A separable force with a repulsive part

(a) An s wave u(r), with u(0) = 0, has the energy ∫u′² − g(∫Au)² + h(∫Bu)², where A = e^(−r), B = e^(−2r), g = 20 and h = 12. Enclose its lowest energy E₀.
(b) As in (a), with h = 24.
(c) As in (a), with h = 200.

Bounds are rounded outwards (lower ones down, upper ones up), and the test's values are rounded towards 1. Gaps and percentages come from the rounded numbers as printed.

(a) Dropping both positive terms, E₀ ≥ −g∫A² = −20(1/2) = −10. To keep the kinetic energy, let [·, ·] be the form of the inverse of κ² − d²/dr², so that [e^(−ar), e^(−br)] = 1/((a + b)(a + κ)(b + κ)). By Cauchy–Schwarz, E₀ ≥ −κ² exactly when g([A, A] − [A, B]²/(1/h + [B, B])) ≤ 1.

Without the repulsion, κ = 7/3 passes, as g[A, A] = 20(9/200) = 9/10 ≤ 1. So E₀ ≥ −49/9.

At κ = 2, [A, A] = 1/18, [A, B] = 1/36 and [B, B] = 1/64. The test gives 20(1/18 − (1/36)²/(19/192)) ≤ 0.956, so E₀ ≥ −4.

At κ = 9/5, [A, A] = 25/392, [A, B] = 25/798 and [B, B] = 25/1444. The test gives 20(25/392 − (25/798)²/(109/1083)) ≥ 1.08, so E₀ < −81/25.

So −4.00 ≤ E₀ ≤ −3.24, a gap of 21% of the binding energy. Numerically (uncertified) E₀ ≈ −3.702. On the same scale the lower bounds −10.00, −5.45 and −4.00 miss it by 170%, 47% and 8.0%, and the upper by 12%.

(b) Dropping both positive terms, E₀ ≥ −g∫A² = −20(1/2) = −10.

Without the repulsion, κ = 7/3 passes, as g[A, A] = 20(9/200) = 9/10 ≤ 1. So E₀ ≥ −49/9.

At κ = 7/4, [A, A] = 8/121, [A, B] = 16/495 and [B, B] = 4/225. The test gives 20(8/121 − (16/495)²/(107/1800)) ≤ 0.971, so E₀ ≥ −49/16.

At κ = 5/3, [A, A] = 9/128, [A, B] = 3/88 and [B, B] = 9/484. The test gives 20(9/128 − (3/88)²/(175/2904)) ≥ 1.02, so E₀ < −25/9.

So −3.063 ≤ E₀ ≤ −2.777, a gap of 9.9% of the binding energy. Numerically (uncertified) E₀ ≈ −2.8910. On the same scale the lower bounds −10.000, −5.445 and −3.063 miss it by 246%, 88% and 5.9%, and the upper by 3.9%.

(c) Dropping both positive terms, E₀ ≥ −g∫A² = −20(1/2) = −10.

Without the repulsion, κ = 7/3 passes, as g[A, A] = 20(9/200) = 9/10 ≤ 1. So E₀ ≥ −49/9.

At κ = 7/16, [A, A] = 128/529, [A, B] = 256/2691 and [B, B] = 64/1521. The test gives 20(128/529 − (256/2691)²/(14321/304200)) ≤ 0.9946, so E₀ ≥ −49/256.

At κ = 2/5, [A, A] = 25/98, [A, B] = 25/252 and [B, B] = 25/576. The test gives 20(25/98 − (25/252)²/(697/14400)) ≥ 1.035, so E₀ < −4/25.

So −0.1915 ≤ E₀ ≤ −0.1600, a gap of 17% of the binding energy. Numerically (uncertified) E₀ ≈ −0.18692. On the same scale the lower bounds −10.0000, −5.4445 and −0.1915 miss it by 5250%, 2813% and 2.5%, and the upper by 14%.